The saturation field of a spin-(½, 1) Heisenberg strip with two sites, one triangle and five squares per cell

Each cell n ∈ ℤ has spins aₙ and bₙ of lengths ½ and 1 (ħ = 1), and

H = H₀ − h Sᶻ_total, with H₀ = Σₙ [aₙ·aₙ₊₁ + aₙ·bₙ₊₁ + bₙ·aₙ₊₂ + aₙ·aₙ₊₂ + bₙ·bₙ₊₁].

Bracket h_sat, the least h at which the polarized state is a ground state.

Upper bounds are rounded up.

The polarized state has ⟨H₀⟩ = 2 × 1/4 + 2 × 1/2 + 1 = 2.5 per cell. A magnon (one spin lowered by a step) of momentum k costs an eigenvalue of h + T, where the Hermitian matrix T has

T_aa = −4 + cos k + cos 2k, T_bb = −3 + 2 cos k, T_ab = 0.5√2 (e^(ik) + e^(−2ik)).

With u = cos k, det(h + T) = h² + 2u²h + 3uh − 8h − 4u² − 10u + 14. This is h(h − 3) at k = 0 and (h − 5)(h − 4) at k = π. Over all k, the largest root in h occurs at cos k = −1/2. Below it a magnon lowers the energy, so h_sat ≥ h₁ = 6, where det(h + T) = 8(u + 0.5)².

For each spin let ν = s − Sᶻ and β = S⁺/√(2s). Then, summing the quadratic form over sites, H = const + β†(h + T)β + V, with

V = Σₙ [ν(aₙ)ν(aₙ₊₁) + ν(aₙ)ν(bₙ₊₁) + ν(bₙ)ν(aₙ₊₂) + ν(aₙ)ν(aₙ₊₂) + ν(bₙ)ν(bₙ₊₁) + (h − 3) ν(bₙ)(ν(bₙ) − 1)/2].

Every part is nonnegative at h₁, so h_sat = h₁ exactly.

For comparison, H is the sum of the translates of

K = (1/2) (a₁·a₂ + a₂·a₃) + a₁·b₂ + b₁·a₃ + a₁·a₃ + b₁·b₂ − h[(1/3) (aᶻ₁ + aᶻ₂ + aᶻ₃) + (1/2) (bᶻ₁ + bᶻ₂)],

whose polarized state lies below all its states with 1, 2, 3 and 4 magnons beyond h ≈ 7.816, 6.150, 4.782 and 3.763 respectively (no larger number needs more than the highest of these), so h_sat ≤ 7.816. Adding to K the best terms that cancel between translates gives 6.00001.

With coupling g on bₙ·bₙ₊₁, the cluster a₁…b₃ confirms each h₁ as h_sat to 0.00001:

g | h₁ | reached at
−1 | 5.3768 | k ≈ 0.597π
0.25 | 5.5856 | k ≈ 0.617π
0.5 | 5.6743 | k ≈ 0.626π
1.5 | 7 | k = π
2 | 9 | k = π
3 | 13 | k = π